Temple's inequality for a quadratic-plus-quartic potential on the line

(a) A particle on the line has H = −d²/dx² + V with V = x⁴/4 − x²/4 (ħ²/2m = 1). E₀ is its lowest energy. Enclose E₀ from the mean and variance of H in simple states, with a proved bound on the next level.
(b) As in (a), with V = x⁴/2 − x²/4.
(c) As in (a), with V = 4x⁴ − x²/4.

Bounds are rounded outwards (lower ones down, upper ones up), and energy variances are rounded up. Gaps and percentages come from the rounded numbers as printed.

(a) The ground state has no node, so work among even states. By symmetry all formulas are written for x > 0.

Let E₁ be the next level in this sector. The harmonic potential V₀ = x² has levels eₙ = 4n + 1. Since
  V − V₀ + 25/16 = x⁴/4 − 5x²/4 + 25/16 = (1/4)(x² − 5/2)² ≥ 0
min–max gives E₁ ≥ 5 − 25/16 = 55/16.

If E₁ ≥ ρ, then (H − E₀)(H − ρ) ≥ 0, so a state of mean energy η < ρ and variance σ² gives Temple's bounds η − σ²/(ρ − η) ≤ E₀ ≤ η. Take ρ = 55/16.

For ψ = φ = e^(−x²/2), (H − 1)ψ = (x⁴/4 − 5x²/4)φ. Averaging over the normalized φ², ⟨xⁿ⁺²⟩/⟨xⁿ⟩ = (n + 1)/2, so ⟨x²⟩ = 1/2, ⟨x⁴⟩ = 3/4, ⟨x⁶⟩ = 15/8 and ⟨x⁸⟩ = 105/16. Then
  (ψ, (H − 1)ψ) = ⟨x⁴/4 − 5x²/4⟩ = 3/16 − 5/8 = −7/16
  ‖(H − 1)ψ‖² = ⟨x⁸/16 − 5x⁶/8 + 25x⁴/16⟩ = 105/256 − 75/64 + 75/64 = 105/256
so η = 1 − 7/16 = 9/16 and σ² = 105/256 − (7/16)² = 7/32. Thus E₀ ≥ 9/16 − (7/32)/(55/16 − 9/16) = 179/368 > 0.486.

So 0.486 ≤ E₀ ≤ 0.563, a gap of 13% of the zero-point energy (0.577). Numerically (uncertified) E₀ ≈ 0.5148. On the same scale the lower bound misses it by 5.0%, and the upper by 8.4%. Weinstein's η − σ, which is first order in σ, gives only E₀ ≥ 0.094 for this state.

(b) The harmonic potential V₀ = 9x²/4 has levels eₙ = (3/2)(4n + 1). Since
  V − V₀ + 25/8 = x⁴/2 − 5x²/2 + 25/8 = (1/2)(x² − 5/2)² ≥ 0
min–max gives E₁ ≥ 15/2 − 25/8 = 35/8.

Take ρ = 35/8.

For ψ = φ = e^(−5x²/8), (H − 5/4)ψ = (x⁴/2 − 29x²/16)φ. Averaging over the normalized φ², ⟨xⁿ⁺²⟩/⟨xⁿ⟩ = 2(n + 1)/5, so ⟨x²⟩ = 2/5, ⟨x⁴⟩ = 12/25, ⟨x⁶⟩ = 24/25 and ⟨x⁸⟩ = 336/125. Then
  (ψ, (H − 5/4)ψ) = ⟨x⁴/2 − 29x²/16⟩ = 6/25 − 29/40 = −97/200
  ‖(H − 5/4)ψ‖² = ⟨x⁸/4 − 29x⁶/16 + 841x⁴/256⟩ = 84/125 − 87/50 + 2523/1600 = 4071/8000
so η = 5/4 − 97/200 = 153/200 and σ² = 4071/8000 − (97/200)² < 0.274. Thus E₀ ≥ 153/200 − 0.274/(35/8 − 153/200) = 49753/72200 > 0.6890.

For ψ = (1 + x²/2)φ with φ = e^(−7x²/8), (H − 1)ψ = (x⁶/4 − 37x⁴/32 + 9x²/16 − 1/4)φ. Averaging over the normalized φ², ⟨xⁿ⁺²⟩/⟨xⁿ⟩ = 2(n + 1)/7, so ⟨x²⟩ = 2/7, ⟨x⁴⟩ = 12/49, ⟨x⁶⟩ = 120/343, ⟨x⁸⟩ = 240/343, ⟨x¹⁰⟩ = 4320/2401 and ⟨x¹²⟩ = 95040/16807. Then
  ‖ψ‖² = ⟨x⁴/4 + x² + 1⟩ = 3/49 + 2/7 + 1 = 66/49
  (ψ, (H − 1)ψ) = ⟨x⁸/8 − 21x⁶/64 − 7x⁴/8 + 7x²/16 − 1/4⟩ = 30/343 − 45/392 − 3/14 + 1/8 − 1/4 = −503/1372
  ‖(H − 1)ψ‖² = ⟨x¹²/16 − 37x¹⁰/64 + 1657x⁸/1024 − 365x⁶/256 + 229x⁴/256 − 9x²/32 + 1/16⟩ = 5940/16807 − 4995/4802 + 24855/21952 − 5475/10976 + 687/3136 − 9/112 + 1/16 = 79529/537824
so η = 1 + (−503/1372)/(66/49) = 1345/1848 and σ² = (79529/537824)/(66/49) − (503/1848)² < 0.0357. Thus E₀ ≥ 1345/1848 − 0.0357/(35/8 − 1345/1848) > 0.7180.

So 0.7180 ≤ E₀ ≤ 0.7279, a gap of 1.3% of the zero-point energy (0.754). Numerically (uncertified) E₀ ≈ 0.72299. On the same scale the lower bounds 0.6890 and 0.7180 miss it by 4.5% and 0.66%, and the upper bounds 0.7650 and 0.7279 by 5.6% and 0.65%. Weinstein's η − σ, which is first order in σ, gives only E₀ ≥ 0.5388 for the last state.

(c) The harmonic potential V₀ = 9x² has levels eₙ = 3(4n + 1). Since
  V − V₀ + 43/8 = 4x⁴ − 37x²/4 + 43/8 = 4(x² − 37/32)² + 7/256 ≥ 0
min–max gives E₁ ≥ 15 − 43/8 = 77/8.

Take ρ = 77/8.

For ψ = φ = e^(−5x²/4), (H − 5/2)ψ = (4x⁴ − 13x²/2)φ. Averaging over the normalized φ², ⟨xⁿ⁺²⟩/⟨xⁿ⟩ = (n + 1)/5, so ⟨x²⟩ = 1/5, ⟨x⁴⟩ = 3/25, ⟨x⁶⟩ = 3/25 and ⟨x⁸⟩ = 21/125. Then
  (ψ, (H − 5/2)ψ) = ⟨4x⁴ − 13x²/2⟩ = 12/25 − 13/10 = −41/50
  ‖(H − 5/2)ψ‖² = ⟨16x⁸ − 52x⁶ + 169x⁴/4⟩ = 336/125 − 156/25 + 507/100 = 759/500
so η = 5/2 − 41/50 = 42/25 and σ² = 759/500 − (41/50)² = 1057/1250. Thus E₀ ≥ 42/25 − (1057/1250)/(77/8 − 42/25) = 1786/1135 > 1.5735.

For ψ = (1 + x²)φ with φ = e^(−7x²/4), (H − 2)ψ = (4x⁶ − 17x⁴/2 + 3x² − 1/2)φ. Averaging over the normalized φ², ⟨xⁿ⁺²⟩/⟨xⁿ⟩ = (n + 1)/7, so ⟨x²⟩ = 1/7, ⟨x⁴⟩ = 3/49, ⟨x⁶⟩ = 15/343, ⟨x⁸⟩ = 15/343, ⟨x¹⁰⟩ = 135/2401 and ⟨x¹²⟩ = 1485/16807. Then
  ‖ψ‖² = ⟨x⁴ + 2x² + 1⟩ = 3/49 + 2/7 + 1 = 66/49
  (ψ, (H − 2)ψ) = ⟨4x⁸ − 9x⁶/2 − 11x⁴/2 + 5x²/2 − 1/2⟩ = 60/343 − 135/686 − 33/98 + 5/14 − 1/2 = −172/343
  ‖(H − 2)ψ‖² = ⟨16x¹² − 68x¹⁰ + 385x⁸/4 − 55x⁶ + 35x⁴/2 − 3x² + 1/4⟩ = 23760/16807 − 9180/2401 + 825/196 − 825/343 + 15/14 − 3/7 + 1/4 = 4825/16807
so η = 2 + (−172/343)/(66/49) = 376/231 and σ² = (4825/16807)/(66/49) − (86/231)² < 0.0746. Thus E₀ ≥ 376/231 − 0.0746/(77/8 − 376/231) > 1.6183.

So 1.6183 ≤ E₀ ≤ 1.6278, a gap of 0.58% of the zero-point energy (1.63). Numerically (uncertified) E₀ ≈ 1.62566. On the same scale the lower bounds 1.5735 and 1.6183 miss it by 3.2% and 0.45%, and the upper bounds 1.6800 and 1.6278 by 3.3% and 0.13%. Weinstein's η − σ, which is first order in σ, gives only E₀ ≥ 1.3545 for the last state.